Raising a lower bound with batches of operators: 6 electrons in 5 orbitals of dimethylformamide with its C4–O bond stretched to 1.80 Å

Dimethylformamide (C₃H₇NO, SMILES CN(C)C=O, with its heavy atoms numbered from the left), with its C4–O bond stretched from 1.21 to 1.80 Å. Bond lengths in Å: C4–H12 1.11. We keep 6 electrons in 5 atom-centred combinations of RHF/6-31G orbitals, and freeze the other 34. They are 1 = sp(C4→H12), 2 = s(H12), 3 = pz(O), 4 = sp(C4→O), 5 = p(O→C4).

Let a_p and b_p remove an up and a down electron from orbital p, and E_pq = a_p†a_q + b_p†b_q. Then H = Σ h_pq E_pq + ½ Σ (pq|rs) (E_pq E_rs − δ_qr E_ps) is defined by these rounded integrals, with h_pq = h_qp and (pq|rs) = (qp|rs) = (rs|pq). Any others are set to zero. That can drop small repulsion integrals. With that and the rounding, this H is only a model of the active space. Energies are in millihartree.
h11 = −2523, h22 = −1920, h33 = −2462, h44 = −2653, h55 = −2618, h12 = −403, h14 = −136, h15 = 16, h24 = −89, h25 = −20, h45 = −187
(11|11) = 818, (11|22) = 494, (11|33) = 267, (11|44) = 591, (11|55) = 285, (22|22) = 814, (22|33) = 201, (22|44) = 344, (22|55) = 208, (33|33) = 726, (33|44) = 352, (33|55) = 704, (44|44) = 737, (44|55) = 395, (55|55) = 851
(12|12) = 14, (14|14) = 50, (15|15) = 2, (24|24) = 9, (34|34) = 6, (35|35) = 43, (45|45) = 9
(11|12) = 5, (11|14) = 28, (11|15) = 12, (11|24) = 3, (11|45) = −3, (22|12) = 25, (22|14) = 24, (22|15) = 8, (22|24) = −40, (33|12) = −7, (33|15) = −8, (33|24) = 14, (33|25) = −4, (33|45) = −20, (44|12) = −22, (44|14) = 3, (44|24) = 31, (44|45) = 12, (55|12) = −8, (55|14) = −2, (55|15) = −10, (55|24) = 17, (55|25) = −5, (55|45) = −24
(12|14) = 6, (12|24) = −4, (14|15) = −2, (14|24) = −8

E₀ is the lowest energy of this finite-basis H for 6 electrons with total spin 0. ⟨H⟩ is linear in the moments γ_pq = ⟨E_pq⟩ and Γ(pq|rs) = ⟨E_pq E_rs⟩ − δ_qr γ_ps, the spin-free one- and two-electron reduced density matrices (RDMs). As H is real, we can take the state to be real, with γ_pq = γ_qp and Γ(pq|rs) = Γ(rs|pq) = Γ(qp|sr). Minimizing ⟨H⟩ over all values of the moments that meet a chosen set of necessary conditions is a semidefinite program, and gives a lower bound (the variational 2-RDM method, or bootstrap).

Our operators are the excitations E_pq, the triplet excitations M_pq = √6 b_p†a_q, the singlet pairs S_pq = b_q a_p + b_p a_q, the triplet pairs T_pq = √6 a_q a_p, the hole pairs S† and T†, and c_p = √2 a_p and c†. The square roots only clear fractions. Averaging a state over all directions of its spin leaves γ and Γ unchanged, so we always do so, for trial states too. Then γ and Γ determine the averages of our operators' products.

The N-representability conditions that we impose are:
- Sum rules, two for the number of electrons and one for the total spin: Σ γ_pp = 6, Σ_r Γ(pq|rr) = 5γ_pq and Σ_r Γ(pr|rq) = −γ_pq.
- Box bounds: 0 ≤ γ_pp ≤ 2, 0 ≤ Γ(pp|qq) ≤ 4, and any other γ is within ±1 and Γ within ±2.
- ⟨A†A⟩ ≥ 0 for each single operator A above.
- The square O†O has ⟨O†O⟩ ≥ 0 for every real combination O of the operators in a chosen basis, so that their moment matrix ⟨A†B⟩ is positive semidefinite. It has a block for each type of operator, and the constant 1 counts as type E. Complete blocks give the P (S, T), Q (S†, T†) and G (E, M) conditions.

This H is small enough to diagonalize, so we do that first. To make a trial state, we take the main kets of the exact lowest state, and optimize and round their amplitudes. This trial state, which we don't normalize, gives an upper bound. In its kets, pq creates the singlet pair a_p†b_q† + a_q†b_p†, and pp creates a_p†b_p†.
ψ = 200|12 33 44⟩ + 187|12 33 45⟩ + 183|11 33 45⟩ + 181|11 33 44⟩ + 152|22 33 44⟩ + 127|22 33 45⟩ + 91|11 33 55⟩ + 85|12 33 55⟩ + 54|22 33 55⟩ − 31|25 33 44⟩ − 27|15 33 44⟩ − 21|12 44 55⟩ − 19|11 44 55⟩ − 17|22 44 55⟩ + 11|24 33 55⟩ + 9|14 33 55⟩ − 8|14 22 33⟩ − 7|15 22 33⟩ − 6|11 22 33⟩ + 5|14 25 33⟩
Its energy is U ≈ −9691.339, and its correlation energy, counted from the determinant of its most occupied natural orbitals, is 46. The orbitals hold 1.12, 0.87, 1.99, 1.29 and 0.73 electrons. By the gap we mean U minus the lower bound, and by a gain or loss a rise or fall of the lower bound. We also solve with complete blocks beforehand, and use that bound and E₀ to judge our progress and decide when to stop.

We start from the 23 operators that come nearest to annihilating ψ, and add 24 by a quick search that, after each solve, takes the candidate with the highest estimated gain per operator. That gives this basis:
Block E: E31, E32, E34, E35, E42, E52
Block M: M12, M21, M22, M31, M32, M33, M34, M35
Block S: S11, S12, S14, S22, S24
Block S†: all but S25†
Block T: T12, T45
Block T†: all but T14†
Block c†: c3†, c4†, c5†
The bound is then −9850.9.

For a large molecule, one solve for each operator is too slow, so here we add batches of up to 4. A candidate is an operator or small group that would give its block a negative eigenvalue at the minimizer, and its square is that of the lowest eigenvector. In each round we shortlist up to 80 candidates, by cheap estimates that use ψ. Choices are made before rounding, and ties or very near ties are broken arbitrarily. Gains, losses and computed bounds follow from the rounded gaps, so a very small gain or loss shows as zero. Moments, matrix entries, weights and other diagnostics are each rounded from unrounded values, so they can disagree in the last digits, or show as zero when small. Numbers are computed in floating point unless they are called proved. Proved bounds are rounded outwards, and the windows between them come from the printed numbers, as do percentages. By the minimizer we mean the optimal moments, taken near their analytic centre if they aren't unique.

If a square averages to −v at the minimizer, forcing it up to zero should raise the bound by about kv²/2, where k is its stiffness. A new operator often gains more than that, since it allows other squares too. One extra solve gives the stiffness of every square: 1/k = gᵀ(∇²Φ)⁻¹g, where g is the gradient of that average with respect to the independent moments, and Φ = −μ Σ log det is the interior-point solver's barrier, summed over the blocks and scalar inequalities, at the central path's point with μ = gap/200.

Candidates can overlap, if they push the minimizer the same way. With C_ij = g_iᵀ(∇²Φ)⁻¹g_j, the overlap of two is C_ij/√(C_ii C_jj), and a batch's joint estimate is the maximum of w·v − wᵀCw/2 over weights w ≥ 0. We fill batches in several ways: by violation per operator, by estimate per operator, by whatever adds most to the joint estimate per operator, and by estimate within each of the two most promising blocks, if that gives a full batch that is new. To offset the factors √6, we divide the violations in blocks M, T and T† by 3 before comparing them. We then solve again for each batch and keep the best. The gains of single candidates and pairs are shown only for comparison, and the pairs are mostly those with the lowest and highest overlaps.

The dual solution is a certificate: it writes ⟨H⟩ as the bound plus nonnegative terms, such as weighted squares. A term's slack is its value in ψ, so the slacks add up to the gap and show where the bound, or ψ, falls short. In a tight certificate, an operator's square can therefore have a large weight only if the operator nearly annihilates ψ. A certificate's split into squares isn't unique, so squares that we quote in different places can come from different splits.

Round 1. The gap is 159.6.
Slack in each block or other part of the certificate, leaving out any that rounds to zero: box bounds 37, single operators 17, E 6, M 1, S 9, S† 49, T† 41.
The off-diagonal moments that lower the minimizer's energy most, relative to ψ, are γ14 = 0.34 (0.05 in ψ; coefficient −272 in ⟨H⟩, counting every term with this moment), Γ(24|55) = −0.89 (0.07 in ψ; coefficient 34 in ⟨H⟩), γ15 = −1 (−0.08 in ψ; coefficient 32 in ⟨H⟩) and γ25 = 0.52 (−0.06 in ψ; coefficient −40 in ⟨H⟩).
The candidates in any of the batches:
add | lowest eigenvector of the enlarged matrix | eigenvalue −v | eigenvector's square in ψ | k | kv²/2 | gain
E11 | 0.7 E42 + 0.6 E52 − 0.4 E11 | −0.43 | 0.25 | 270 | 25 | 27.5
E22 | 0.7 E52 + 0.5 E22 + 0.5 E42 | −0.57 | 0.42 | 70 | 11 | 13.9
E41 | 0.7 E42 − 0.6 E41 + 0.4 E52 | −1.0 | 0.07 | 32 | 16 | 22.9
E55 | 0.7 E55 − 0.7 E52 + 0.1 E42 | −1.6 | 0.86 | 75 | 96 | 17.5
M25 | 0.7 M25 − 0.6 M22 + 0.4 M21 − 0.07 M12 + … | −6.6 | 0.74 | 3.3 | 72 | 26.6
S15 | 0.7 S15 + 0.6 S11 − 0.3 S12 − 0.3 S14 + … | −1.6 | 0.06 | 18 | 23 | 16.8
S25 | 0.7 S25 + 0.6 S22 − 0.4 S12 + 0.03 S14 + … | −2.9 | 0.16 | 8.1 | 34 | 18.8
S25, S55 | 0.7 S25 − 0.6 S55 + 0.4 S22 − 0.2 S12 + … | −4.5 | 0.27 | 10 | 101 | 28.6
S44 | 0.6 S44 − 0.5 S14 − 0.4 S12 + 0.3 S11 + … | −0.53 | 0.47 | 56 | 7.9 | 11.5
S25† | 0.7 S25† + 0.5 S22† − 0.4 S55† − 0.2 S12† + … | −4.7 | 0.85 | 3.0 | 33 | 31.1
T14† | 0.7 T14† + 0.4 T24† + 0.4 T45† − 0.3 T12† + … | −4.0 | 0.03 | 3.0 | 24 | 49.2
Some pairs of them:
one | other | overlap | gain from both
E22 | S25 | 0.84 | 18.9
E41 | S25 | −0.11 | 45.9
M25 | S25 | 0.87 | 32.6
M25 | S25† | 0.52 | 40.2
The batches:
filled by | candidates | sum of estimates | joint estimate | gain
most violated | S25†; S25; M25; E55 | 235 | 126 | 59.1
highest estimates | E55; M25; S25, S55 | 269 | 126 | 51.3
best joint estimate | E55; M25; T14†; E11 | 217 | 149 | 73.2
block E only | E55; E11; E41; E22 | 148 | 121 | 55.5
block S only | S25, S55; S15; S44 | 131.9 | 108 | 70.5
We keep E11, E55, M25 and T14†. The new certificate has E11 in the square of E55 − 0.73 E11 + 0.66 E42 + 0.19 E52, with weight 21.

Round 2. The gap is 86.4.
Off the diagonal, the energy is lowered most by γ14 = 0.14 (0.05 in ψ; coefficient −272 in ⟨H⟩), Γ(14|14) = −0.15 (0.00 in ψ; coefficient 50 in ⟨H⟩), Γ(45|55) = 0.43 (0.28 in ψ; coefficient −48 in ⟨H⟩) and Γ(24|55) = −0.05 (0.07 in ψ; coefficient 34 in ⟨H⟩).
The candidates in any of the batches:
add | eigenvector | −v | in ψ | k | kv²/2 | gain
E12 | 0.6 E11 − 0.5 E42 − 0.4 E12 − 0.4 E55 + … | −0.19 | 0.073 | 640 | 12 | 11.5
E15 | 0.7 E42 + 0.6 E15 + 0.1 E52 − 0.1 E55 + … | −0.27 | 0.23 | 220 | 8.0 | 11.2
E22 | 0.8 E55 − 0.4 E22 − 0.4 E11 − 0.3 E52 + … | −0.16 | 0.28 | 270 | 3.5 | 3.5
E25 | 0.7 E42 − 0.5 E25 + 0.4 E55 − 0.3 E11 + … | −0.18 | 0.29 | 360 | 5.8 | 10.5
M14 | 0.7 M25 + 0.5 M14 − 0.4 M12 − 0.3 M22 + … | −0.44 | 0.17 | 47 | 4.5 | 4.8
M24, M42 | 0.7 M25 + 0.5 M42 − 0.5 M24 − 0.09 M22 + … | −1.7 | 0.37 | 54 | 78 | 25.5
M41 | 0.7 M25 − 0.5 M41 − 0.4 M12 − 0.2 M22 + … | −0.63 | 1.0 | 41 | 8.1 | 5.3
S44 | 0.6 S12 − 0.5 S22 − 0.5 S44 − 0.3 S11 + … | −0.36 | 0.27 | 160 | 10 | 13.3
S45 | 0.6 S12 + 0.6 S45 − 0.5 S22 − 0.3 S11 + … | −1.1 | 0.38 | 48 | 29 | 12.0
S55 | 0.7 S55 − 0.5 S12 + 0.4 S22 + 0.2 S11 + … | −1.0 | 0.13 | 42 | 21 | 11.9
S25† | 0.6 S25† + 0.4 S24† + 0.4 S12† − 0.4 S55† + … | −0.68 | 0.37 | 1.4 | 0.3 | 14.6
Some pairs of them:
one | other | overlap | gain from both
E12 | E25 | −0.11 | 20.8
E15 | E22 | −0.55 | 17.2
E15 | S45 | 0.77 | 13.3
S45 | S55 | 0.69 | 25.1
The batches:
filled by | candidates | sum of estimates | joint estimate | gain
most violated | S45; S55; S25†; S44 | 60.3 | 31 | 39.5
highest estimates | M24, M42; S45; S55 | 128 | 80 | 30.2
best joint estimate | M24, M42; E12; S55 | 111 | 96 | 39.7
block M only | M24, M42; M41; M14 | 90.6 | 75 | 26.3
block E only | E12; E15; E25; E22 | 29.3 | 41 | 27.1
We keep E12, M24, M42 and S55. The operator E12 − 0.9 E11 takes an electron from the antibonding combination of s(H12) and sp(C4→H12), φ2 − 0.9φ1 (where φ_p is orbital p), which holds only 0.019 electrons. So its square averages to only 0.045 in ψ, against 1.4 for E12 alone. The new certificate has E12 in the square of E11 − 0.69 E12 − 0.65 E55 − 0.57 E42 + …, with weight 53.

Round 3. The gap is 46.7.
Terms with most slack, taking at most one from each block: the square of S55† + 0.93 S45† + 0.75 S44† + 0.35 S11† + … with weight 50 has 12; the square of E11 − 0.69 E55 − 0.66 E12 − 0.23 E42 + … with weight 53 has 10.
Off the diagonal, the energy is lowered most by γ14 = 0.080 (0.050 in ψ; coefficient −272 in ⟨H⟩), Γ(14|14) = −0.04 (0.00 in ψ; coefficient 50 in ⟨H⟩), Γ(45|55) = 0.31 (0.28 in ψ; coefficient −48 in ⟨H⟩) and Γ(12|22) = 0.374 (0.408 in ψ; coefficient 50 in ⟨H⟩).
The candidates in any of the batches:
add | eigenvector | −v | in ψ | k | kv²/2 | gain
E22, E33 | 0.6 E11 + 0.5 E22 − 0.4 E33 − 0.4 E55 + … | −0.20 | 0.064 | 250 | 5.0 | 7.8
E41 | 0.8 E42 − 0.4 E41 − 0.3 E11 + 0.2 E12 + … | −0.028 | 0.028 | 2100 | 0.8 | 1.6
E45 | 0.7 E11 − 0.5 E55 + 0.4 E42 − 0.2 E45 + … | −0.040 | 0.085 | 3700 | 3.0 | 3.1
E51 | 0.9 E42 + 0.5 E51 − 0.2 E11 + 0.1 E55 + … | −0.13 | 0.042 | 0.43 | <0.1 | 0.0
S15 | 0.7 S12 − 0.6 S22 − 0.3 S24 + 0.3 S15 + … | −0.030 | 0.0066 | 530 | 0.2 | 1.0
S25 | 0.6 S24 − 0.4 S25 − 0.4 S14 + 0.3 S11 + … | −0.12 | 0.068 | 0.19 | <0.1 | 0.0
S44 | 0.6 S55 + 0.4 S12 − 0.4 S22 − 0.2 S44 + … | −0.051 | 0.012 | 380 | 0.5 | 1.2
S45 | 0.9 S55 − 0.4 S45 + 0.2 S11 − 0.2 S12 + … | −0.17 | 0.017 | 120 | 1.7 | 2.3
S25† | 0.6 S25† + 0.4 S24† + 0.4 S14† + 0.4 S15† + … | −0.31 | 0.039 | 0.21 | <0.1 | 9.0
Some pairs of them:
one | other | overlap | gain from both
E22, E33 | S44 | −0.09 | 9.0
E51 | S25† | 0.79 | 9.3
S15 | S25† | 0.02 | 9.1
S25 | S25† | 0.85 | 10.2
The batches:
filled by | candidates | sum of estimates | joint estimate | gain
most violated | S25†; S45; E51; S25 | 1.7 | 1.7 | 13.4
highest estimates | E45; E22, E33; S45 | 9.7 | 7.2 | 12.2
best joint estimate | E45; E22, E33; S45 | 9.7 | 7.2 | 12.2
block E only | E45; E22, E33; E41 | 8.8 | 6.2 | 10.6
block S only | S45; S44; S15; S25 | 2.4 | 1.9 | 5.1
We keep E51, S25, S45 and S25†.

Round 4. The gap is 33.3.
Terms with most slack: the square of E11 − 0.74 E12 − 0.6 E55 − 0.34 E42 + … with weight 72 has 9; the square of S45† + 0.93 S55† + 0.77 S44† + 0.46 S33† + … with weight 47 has 5.
Off the diagonal, the energy is lowered most by Γ(35|35) = −0.15 (−0.07 in ψ; coefficient 43 in ⟨H⟩), γ14 = 0.059 (0.050 in ψ; coefficient −272 in ⟨H⟩), Γ(14|14) = −0.04 (0.00 in ψ; coefficient 50 in ⟨H⟩) and Γ(24|42) = −0.73 (−0.56 in ψ; coefficient 9 in ⟨H⟩).
The candidates in any of the batches:
add | eigenvector | −v | in ψ | k | kv²/2 | gain
E33 | 0.8 E11 − 0.5 E12 − 0.4 E55 − 0.1 E33 + … | −0.012 | 0.072 | 8100 | 0.6 | 1.3
E44, E45 | 0.5 E55 + 0.5 E45 − 0.5 E11 − 0.4 E44 + … | −0.15 | 0.063 | 1200 | 14 | 10.6
E54 | 0.6 E11 − 0.6 E55 − 0.4 E12 + 0.2 E54 + … | −0.020 | 0.043 | 9600 | 1.9 | 2.6
M41 | 0.6 M25 − 0.5 M24 + 0.4 M42 − 0.3 M41 + … | −0.054 | 0.082 | 130 | 0.2 | 0.3
M45, M55 | 0.9 M45 + 0.3 M55 − 0.1 M12 + 0.06 M24 + … | −0.18 | 0.021 | 300 | 4.9 | 6.5
M51 | 0.6 M25 − 0.5 M24 + 0.4 M42 + 0.2 M51 + … | −0.020 | 0.086 | 250 | 0.1 | 0.1
S33 | 0.9 S55 − 0.4 S45 + 0.1 S33 + 0.08 S25 + … | −0.042 | 0.024 | 670 | 0.6 | 1.0
S44 | 0.6 S12 − 0.5 S22 − 0.3 S44 − 0.3 S11 + … | −0.073 | 0.0085 | 250 | 0.7 | 1.7
Some pairs of them:
one | other | overlap | gain from both
E33 | M51 | −0.28 | 1.6
M41 | M51 | 0.92 | 0.3
M41 | S44 | 0.83 | 1.8
The batches:
filled by | candidates | sum of estimates | joint estimate | gain
most violated | S44; E44, E45; S33 | 15.3 | 15 | 13.5
highest estimates | E44, E45; M45, M55 | 18.9 | 14 | 11.9
best joint estimate | E44, E45; E54; M41 | 16.1 | 18 | 19.0
block E only | E44, E45; E54; E33 | 16.5 | 17 | 19.8
block M only | M45, M55; M41; M51 | 5.2 | 5.8 | 7.4
We keep E33, E44, E45 and E54.

Round 5. The gap is 13.53.
Slack by part: E 2.7, M 0.4, S 3.2, S† 6.6, T† 0.6.
Terms with most slack: the square of S44† + 0.69 S45† + 0.46 S12† + 0.45 S22† + … with weight 74 has 2.8; the square of S14 − 0.93 S24 − 0.35 S11 + 0.33 S22 + … with weight 74 has 2.0.
Off the diagonal, the energy is lowered most by Γ(14|14) = −0.08 (0.00 in ψ; coefficient 50 in ⟨H⟩), Γ(35|35) = −0.12 (−0.07 in ψ; coefficient 43 in ⟨H⟩) and Γ(14|24) = 0.11 (0.00 in ψ; coefficient −16 in ⟨H⟩).
The candidates in any of the batches:
add | eigenvector | −v | in ψ | k | kv²/2 | gain
E14, E25, E41 | 0.6 E42 − 0.5 E41 − 0.4 E14 − 0.4 E25 + … | −0.10 | 0.018 | 1000 | 5.0 | 4.25
E21 | 0.7 E11 − 0.4 E33 − 0.3 E55 + 0.3 E21 + … | −0.016 | 0.0057 | 7800 | 1.0 | 1.36
M41 | 0.6 M42 + 0.5 M25 − 0.5 M41 − 0.5 M24 + … | −0.27 | 0.074 | 120 | 4.4 | 2.41
M51 | 0.6 M42 + 0.5 M25 − 0.5 M24 + 0.3 M51 + … | −0.11 | 0.12 | 250 | 1.5 | 0.80
M52 | 0.6 M42 + 0.5 M25 − 0.5 M24 + 0.4 M52 + … | −0.11 | 0.086 | 400 | 2.4 | 1.20
S15 | 0.6 S24 − 0.5 S15 − 0.4 S14 − 0.4 S22 + … | −0.022 | 0.013 | 3200 | 0.77 | 1.72
S33 | 0.9 S55 − 0.4 S45 + 0.1 S25 + 0.08 S33 + … | −0.025 | 0.010 | 2200 | 0.69 | 0.77
S44 | 0.5 S12 − 0.5 S44 + 0.4 S45 − 0.4 S22 + … | −0.25 | 0.014 | 170 | 5.3 | 3.81
Some pairs of them:
one | other | overlap | gain from both
E14, E25, E41 | M52 | 0.81 | 4.27
M41 | M51 | 0.92 | 2.42
M41 | S44 | 0.94 | 3.81
S33 | S44 | −0.17 | 5.25
The batches:
filled by | candidates | sum of estimates | joint estimate | gain
most violated | S44; M41; M52; M51 | 13.6 | 5.2 | 4.57
highest estimates | S44; M41; M52; M51 | 13.6 | 5.2 | 4.57
best joint estimate | S44; S33; E21; S15 | 7.76 | 8.2 | 7.44
block E only | E14, E25, E41; E21 | 6.0 | 5.3 | 5.45
We keep E21, S15, S33 and S44. To see why E21 and E33 go together, note that E21|11 33 45⟩ = 0.5 E33|12 33 45⟩. These kets have amplitudes 183 and 187 in ψ, so they cancel in E21 − 0.49 E33. Its square averages to 0.76 in ψ, against 1.7 for E21 alone. The new certificate has E21 in the square of E11 − 0.44 E12 − 0.43 E33 + 0.36 E21 + …, with weight 129.

Round 6. The gap is 6.09.
Slack by part: E 1.5, M 0.2, S 2.2, S† 1.8, T† 0.4.
Off the diagonal, the energy is lowered most by γ24 = 0.074 (0.067 in ψ; coefficient −178 in ⟨H⟩), Γ(14|41) = −0.732 (−0.718 in ψ; coefficient 50 in ⟨H⟩), Γ(35|35) = −0.088 (−0.072 in ψ; coefficient 43 in ⟨H⟩) and Γ(14|14) = −0.015 (−0.005 in ψ; coefficient 50 in ⟨H⟩).
The candidates in any of the batches:
add | eigenvector | −v | in ψ | k | kv²/2 | gain
1 | 0.5 E55 + 0.4 E45 + 0.3 E11 − 0.6 + … | −0.0023 | 0.0011 | 200000 | 0.53 | 1.58
E14 | 0.7 E52 − 0.4 E51 + 0.4 E42 − 0.04 E14 + … | −0.0010 | 0.0054 | 10000 | 0.01 | 0.03
E22 | 0.6 E22 − 0.5 E55 + 0.4 E12 − 0.3 E45 + … | −0.012 | 0.0022 | 8300 | 0.60 | 1.58
E41 | 0.8 E41 + 0.4 E52 − 0.3 E42 + 0.2 E11 + … | −0.0072 | 0.011 | 6700 | 0.17 | 0.17
M11 | 0.7 M11 + 0.5 M33 + 0.4 M22 − 0.3 M12 + … | −0.015 | 0.0019 | 1600 | 0.18 | 0.17
M14 | 0.8 M12 + 0.5 M22 + 0.1 M42 − 0.09 M14 + … | −0.00084 | 0.0038 | 17000 | 0.01 | 0.03
M44, M45 | 0.9 M45 − 0.4 M44 − 0.2 M22 + 0.2 M21 + … | −0.031 | 0.0010 | 890 | 0.43 | 0.41
M55 | 0.8 M12 + 0.5 M22 + 0.1 M42 − 0.018 M55 + … | −0.00055 | 0.0042 | 20000 | <0.01 | 0.02
Some pairs of them:
one | other | overlap | gain from both
1 | E22 | 0.97 | 1.58
E22 | M11 | −0.35 | 2.16
M11 | M14 | 0.21 | 0.19
M14 | M55 | 0.90 | 0.03
The batches:
filled by | candidates | sum of estimates | joint estimate | gain
most violated | E22; E41; M44, M45 | 1.20 | 1.3 | 2.35
highest estimates | E22; 1; M44, M45 | 1.56 | 1.2 | 2.23
best joint estimate | E22; M11; E41; M55 | 0.95 | 1.4 | 2.39
block E only | E22; 1; E41; E14 | 1.31 | 0.82 | 1.83
block M only | M44, M45; M11; M14 | 0.62 | 0.45 | 0.57
We keep E22, E41, M11 and M55. The operator E22 − 0.9 E21 takes an electron from the antibonding combination of s(H12) and sp(C4→H12), φ2 − 0.9φ1, which holds only 0.019 electrons. So its square averages to only 0.057 in ψ, against 1.2 for E22 alone. The new certificate has E22 in the square of E22 + 0.57 E12 − 0.55 E55 − 0.4 E21 + …, with weight 152.

Round 7. The gap is 3.70.
Terms with most slack: the square of S24 − 0.89 S22 − 0.85 S14 + 0.57 S25 + … with weight 22 has 0.8; the square of E11 − 0.96 E55 − 0.65 E45 − 0.53 E33 + … with weight 152 has 0.5.
Off the diagonal, the energy is lowered most by Γ(14|41) = −0.76 (−0.72 in ψ; coefficient 50 in ⟨H⟩), γ24 = 0.077 (0.067 in ψ; coefficient −178 in ⟨H⟩), Γ(22|24) = 0.047 (0.037 in ψ; coefficient −80 in ⟨H⟩) and Γ(14|14) = −0.017 (−0.005 in ψ; coefficient 50 in ⟨H⟩).
The candidates in any of the batches:
add | eigenvector | −v | in ψ | k | kv²/2 | gain
E14 | 0.5 E52 − 0.5 E22 + 0.4 E42 − 0.07 E14 + … | −0.0025 | 0.0039 | 31000 | 0.10 | 0.21
E15 | 0.6 E22 − 0.4 E52 − 0.4 E42 + 0.08 E15 + … | −0.0023 | 0.0023 | 57000 | 0.15 | 0.33
E15, E25 | 0.4 E15 + 0.4 E25 − 0.4 E55 − 0.3 E41 + … | −0.0052 | 0.0056 | 10000 | 0.14 | 0.48
E24 | 0.6 E22 − 0.4 E52 − 0.4 E42 − 0.06 E24 + … | −0.0024 | 0.0026 | 45000 | 0.13 | 0.34
E25 | 0.5 E22 + 0.4 E41 − 0.4 E42 − 0.08 E25 + … | −0.0023 | 0.0026 | 38000 | 0.10 | 0.18
M15 | 0.8 M11 − 0.4 M12 + 0.3 M22 − 0.1 M15 + … | −0.0010 | 0.0031 | 54000 | 0.03 | 0.07
M45 | 0.8 M45 + 0.4 M12 − 0.3 M11 + 0.3 M55 + … | −0.026 | 0.0046 | 1300 | 0.44 | 0.92
M51 | 0.7 M11 − 0.6 M12 + 0.2 M33 − 0.08 M51 + … | −0.0014 | 0.0045 | 58000 | 0.06 | 0.11
M53 | 0.7 M32 − 0.6 M31 − 0.2 M34 − 0.017 M53 + … | −0.00034 | 0.00039 | 1100 | <0.01 | 0.00
M54 | 0.6 M21 − 0.5 M22 + 0.4 M54 − 0.4 M55 + … | −0.014 | 0.0057 | 1200 | 0.12 | 0.56
Some pairs of them:
one | other | overlap | gain from both
E14 | E24 | 0.97 | 0.64
E15 | E24 | 0.94 | 0.37
E24 | E25 | 0.91 | 0.45
M15 | M45 | −0.38 | 0.99
The batches:
filled by | candidates | sum of estimates | joint estimate | gain
most violated | M45; M54; E15, E25 | 0.70 | 0.70 | 1.49
highest estimates | M45; E15; E24; M54 | 0.84 | 0.62 | 1.45
best joint estimate | M45; M15; E15; M53 | 0.62 | 0.80 | 1.27
block M only | M45; M54; M51; M15 | 0.65 | 0.66 | 1.18
block E only | E15; E24; E25; E14 | 0.48 | 0.16 | 0.93
We keep E15, E25, M45 and M54. The operator E25 + 1.1 E15 puts an electron into the bonding combination of s(H12) and sp(C4→H12), φ2 + 1.1φ1, which already holds 1.97 electrons. So its square averages to only 0.054 in ψ, against 0.42 for E25 alone. The new certificate has E25 in the square of E41 + 0.48 E11 − 0.46 E42 − 0.31 E25 − 0.3 E15 + …, with weight 30.

Round 8. The gap is 2.214.
Terms with most slack: the square of E55 + 0.77 E45 − 0.64 E22 + 0.61 E41 + … with weight 57 has 0.6; the square of S22 − 0.81 S12 − 0.41 S24 + 0.27 S14 + … with weight 58 has 0.23.
Off the diagonal, the energy is lowered most by γ24 = 0.076 (0.067 in ψ; coefficient −178 in ⟨H⟩), Γ(14|41) = −0.740 (−0.718 in ψ; coefficient 50 in ⟨H⟩), Γ(22|24) = 0.044 (0.037 in ψ; coefficient −80 in ⟨H⟩) and Γ(14|14) = −0.016 (−0.005 in ψ; coefficient 50 in ⟨H⟩).
The candidates in any of the batches:
add | eigenvector | −v | in ψ | k | kv²/2 | gain
E14 | 0.6 E52 + 0.5 E41 − 0.5 E25 − 0.3 E14 + … | −0.0051 | 0.012 | 14000 | 0.18 | 0.178
E24 | 0.5 E52 + 0.5 E41 − 0.4 E25 + 0.1 E24 + … | −0.0020 | 0.010 | 45000 | 0.090 | 0.146
M15 | 0.6 M11 + 0.5 M45 + 0.3 M21 − 0.2 M15 + … | −0.0027 | 0.0030 | 7600 | 0.028 | 0.037
M41 | 0.6 M21 + 0.5 M11 − 0.4 M12 + 0.2 M41 + … | −0.0021 | 0.0015 | 9300 | 0.021 | 0.043
M51 | 0.6 M21 − 0.5 M22 + 0.4 M54 − 0.1 M51 + … | −0.0023 | 0.0024 | 15000 | 0.040 | 0.058
M52 | 0.6 M22 − 0.6 M21 − 0.4 M45 + 0.08 M52 + … | −0.0011 | 0.0027 | 29000 | 0.018 | 0.045
Some pairs of them:
one | other | overlap | gain from both
E14 | E24 | 0.66 | 0.644
E14 | M41 | −0.13 | 0.253
M41 | M51 | 0.59 | 0.085
M41 | M52 | 0.56 | 0.081
The batches:
filled by | candidates | sum of estimates | joint estimate | gain
most violated | E14; E24; M15; M51 | 0.338 | 0.25 | 0.769
highest estimates | E14; E24; M51; M15 | 0.338 | 0.25 | 0.769
best joint estimate | E14; M15; M51; M52 | 0.266 | 0.26 | 0.380
block M only | M51; M15; M41; M52 | 0.107 | 0.059 | 0.225
We keep E14, E24, M15 and M51. The operator E24 + 1.1 E14 puts an electron into the bonding combination of s(H12) and sp(C4→H12), φ2 + 1.1φ1, which already holds 1.97 electrons. So its square averages to only 0.051 in ψ, against 0.73 for E24 alone.

With 32 operators added, the bound is −9692.784 and the gap is 1.445. We stop here, because little is left to gain in this way.

To judge what completing one block would gain, we can add up kv²/2 over the negative eigenvectors that it would have at the last minimizer:
block | lowest eigenvalue | Σ kv²/2 | gain
E | −0.0014 | 0.009 | 0.012
M | −0.0044 | 0.043 | 0.157
S | 0 | 0 | 0.000
T | 0.0029 | 0 | 0.000
Completing every block, which gives all of P, Q and G, would leave a gap of 1.288. Adding the T1 and T2 conditions as well, ⟨O†O + OO†⟩ ≥ 0 for every cubic O, would leave 0.172.

The sum-of-squares certificate for the conditions that we chose, rounded to rational numbers and verified in exact arithmetic, proves E₀ ≥ −9692.785. These are some of its main squares:
weight | operator | slack
254 | E22 + 0.56 E12 − 0.44 E55 − 0.4 E21 + … | 0.13
198 | E11 − 0.7 E55 − 0.45 E12 − 0.44 E45 + … | 0.19
49 | S12 − 0.66 S22 − 0.57 S11 − 0.16 S44 + … | 0.08
47 | M11 − 0.68 M12 + 0.38 M22 + 0.29 M33 + … | 0.13
37 | S12† + 0.66 S11† + 0.54 S22† + 0.23 S14† + … | 0.02
28 | M22 − 0.7 M21 + 0.46 M12 − 0.41 M54 + … | 0.09
Note that E22|22 33 45⟩ = E21|12 33 45⟩. These kets have amplitudes 127 and 187 in ψ, so they cancel in E22 − 0.68 E21. Its square averages to 0.075 in ψ, against 1.2 for E22 alone.

With the trial state, we have proved −9692.785 ≤ E₀ ≤ −9691.339, a window of 1.446, or 3.1% of ψ's correlation energy. Our earlier diagonalization gave E₀ ≈ −9691.510, so the lower bound is off by 1.275 and the upper by 0.171.